When does the tail 1/r⁶ − 1/r¹⁰ outside a hard core first bind in two dimensions, |m| = 1? Pointwise and averaged bounds

Take H = −∇² − g v(r) (ħ = 1, mass ½) in the continuum in two dimensions, with v(r) = 1/r⁶ − 1/r¹⁰ outside a hard core at r = 1, where the wavefunction vanishes. Bound states with |m| = 1 appear at g = g₁, g₂, …. Write the radial function at zero energy as f/r, and bound g₁ by iterating from f₀ = 1 − 1/r. Compare the start 1 − 1/r², and the case of |m| = 2.

Bounds are rounded outwards (lower ones down, upper ones up), and Temple's parameter ρ is rounded down. Errors and gaps come from the printed numbers.

Let h = Gf be the bounded solution of −h″ + h′/r = v f with h(1) = 0. G has a positive kernel and eigenvalues 1/gⱼ, so g₁ lies between the extremes of f/Gf for any positive f (Collatz–Wielandt). Put fₙ₊₁ = Gfₙ.

v f₀ = 1/r⁶ − 1/r⁷ − 1/r¹⁰ + 1/r¹¹
f₁ = 593/55440 − 1/(24r⁴) + 1/(35r⁵) + 1/(80r⁸) − 1/(99r⁹)
f₀/f₁ has an interior minimum just above 51.6 at r ≈ 1.5, and has its maximum 1/(593/55440) = 55440/593 ≈ 93.491 at r = ∞. Then f₂ and f₃ are found in the same way, but not written out.

G is symmetric, so aᵢ₊ⱼ = ∫₁^∞ v fᵢ fⱼ dr/r depends only on i + j, and each aₖ/aₖ₊₁ is a Rayleigh quotient above g₁.
a₀ = 1/6 − 2/7 + 1/8 − 1/10 + 2/11 − 1/12 = 41/9240 ≈ 0.004437229
a₁ = 16613/202771800 ≈ 0.00008192954, a₀/a₁ = 899745/16613 ≈ 54.15909
a₂ ≈ 1.5180725×10⁻⁶, a₁/a₂ ≈ 53.96945
a₃ ≈ 2.8140120×10⁻⁸, a₂/a₃ ≈ 53.94691
a₄ ≈ 5.2165821×10⁻¹⁰, a₃/a₄ ≈ 53.94360

Temple's inequality needs a number ρ ≤ g₂. Here Tr G = ∫₁^∞ r v (1 − 1/r²) dr/2 = 7/240 ≈ 0.029167, so g₁ ≤ a₁/a₂ ≤ 53.97 gives g₂ ≥ 1/(7/240 − 1/53.97) ≥ 94. With ρ = 94, g₁ ≥ (ρaₖ₊₁ − aₖ)/(ρaₖ₊₂ − aₖ₊₁) if the numerator is positive, and k = 0 gives about 0.00326415/0.0000607693. The row for fₙ gives the extremes of fₙ₋₁/fₙ, and then Temple's lower and Rayleigh's upper bound from the unrounded moments up to a₂ₙ, each pair with its relative gap.

iterate | least ratio | greatest | gap/g₁ | Temple | Rayleigh | gap/g₁
f₁ | 51.6 | 93.5 | 78% | 53.71 | 53.970 | 0.48%
f₂ | 53.60 | 55.8 | 4.1% | 53.9391 | 53.94360 | 0.0083%
f₃ | 53.866 | 54.20 | 0.62% | 53.94274 | 53.942899 | 0.00029%

A validated node count gives 53.9428664 < g₁ < 53.9428665, and g₂ ≈ 235.2. Measured from the middle of that interval, the last step divided the least ratio's error by 4.5 and Rayleigh's by 23. Knowing g₂ ≥ 235 would raise Temple's bound at f₂ to 53.94260, and cut its error from 0.0070% to 0.00049%.

Starting instead from f₀ = 1 − 1/r²:
v f₀ = 1/r⁶ − 1/r⁸ − 1/r¹⁰ + 1/r¹²
f₁ = 1/60 − 1/(24r⁴) + 1/(48r⁶) + 1/(80r⁸) − 1/(120r¹⁰)
f₀/f₁ has an interior minimum just above 51.5 at r ≈ 1.7, and has its maximum, from the slopes, 2/(1/40) = 80 at r = 1.
v f₁ = 1/(60r⁶) − 7/(120r¹⁰) + 1/(48r¹²) + 13/(240r¹⁴) − 7/(240r¹⁶) − 1/(80r¹⁸) + 1/(120r²⁰)
f₂ = 47/151200 − 1/(1440r⁴) + 7/(9600r⁸) − 1/(5760r¹⁰) − 13/(40320r¹²) + 1/(7680r¹⁴) + 1/(23040r¹⁶) − 1/(43200r¹⁸)
f₁/f₂ has an interior minimum just above 53.42 at r ≈ 2.1, and has its maximum, from the slopes, (1/40)/(181/403200) = 10080/181 ≈ 55.691 at r = 1.
a₀ = 1/6 − 1/4 + 1/6 − 1/14 = 1/84 ≈ 0.01190476
a₁ = 1/360 − 1/480 − 7/1200 + 19/2880 + 1/420 − 1/192 + 1/1080 + 1/960 − 1/2640 = 731/3326400 ≈ 0.0002197571, a₀/a₁ = 39600/731 ≈ 54.17237
a₂ = 503/123552000 ≈ 4.071160×10⁻⁶, a₁/a₂ = 190060/3521 ≈ 53.97898
So a₁/a₂ gives g₁ ≤ 53.979, an error of 0.067% instead of 0.050%, and f₁/f₂ lies between 53.42 and 55.7, a gap of 4.2% instead of 4.1%.

For |m| = 2, the radial function is f/r², −h″ + 3h′/r = v f with h(1) = 0, and aᵢ₊ⱼ = ∫₁^∞ v fᵢ fⱼ dr/r³. From f₀ = 1 − 1/r:
v f₀ = 1/r⁶ − 1/r⁷ − 1/r¹⁰ + 1/r¹¹
f₁ = 67/9360 − 1/(32r⁴) + 1/(45r⁵) + 1/(96r⁸) − 1/(117r⁹)
f₀/f₁ has an interior minimum just above 81 at r ≈ 1.6, and has its maximum 1/(67/9360) = 9360/67 ≈ 139.70 at r = ∞. Then f₂ is found in the same way, but not written out.
a₀ = 1/8 − 2/9 + 1/10 − 1/12 + 2/13 − 1/14 = 61/32760 ≈ 0.001862027
a₁ = 124109/5734048320 ≈ 0.00002164422, a₀/a₁ = 10676952/124109 ≈ 86.02883
a₂ ≈ 2.5281119×10⁻⁷, a₁/a₂ ≈ 85.61417
a₃ ≈ 2.9552430×10⁻⁹, a₂/a₃ ≈ 85.54667
a₄ ≈ 3.4550777×10⁻¹¹, a₃/a₄ ≈ 85.53333
Tr G² = 7/46080 ≈ 0.00015191 and g₁ ≤ a₁/a₂ ≤ 85.62 allow ρ = 254. Temple's quotient at f₂ is about (4.978205×10⁻⁷)/(5.820654×10⁻⁹), so the moments give 85.5265 ≤ g₁ ≤ 85.5334, while f₁/f₂ lies between 84.53 and 89.2. These gaps are 0.0081% and 5.5% of the node count's g₁ ≈ 85.53.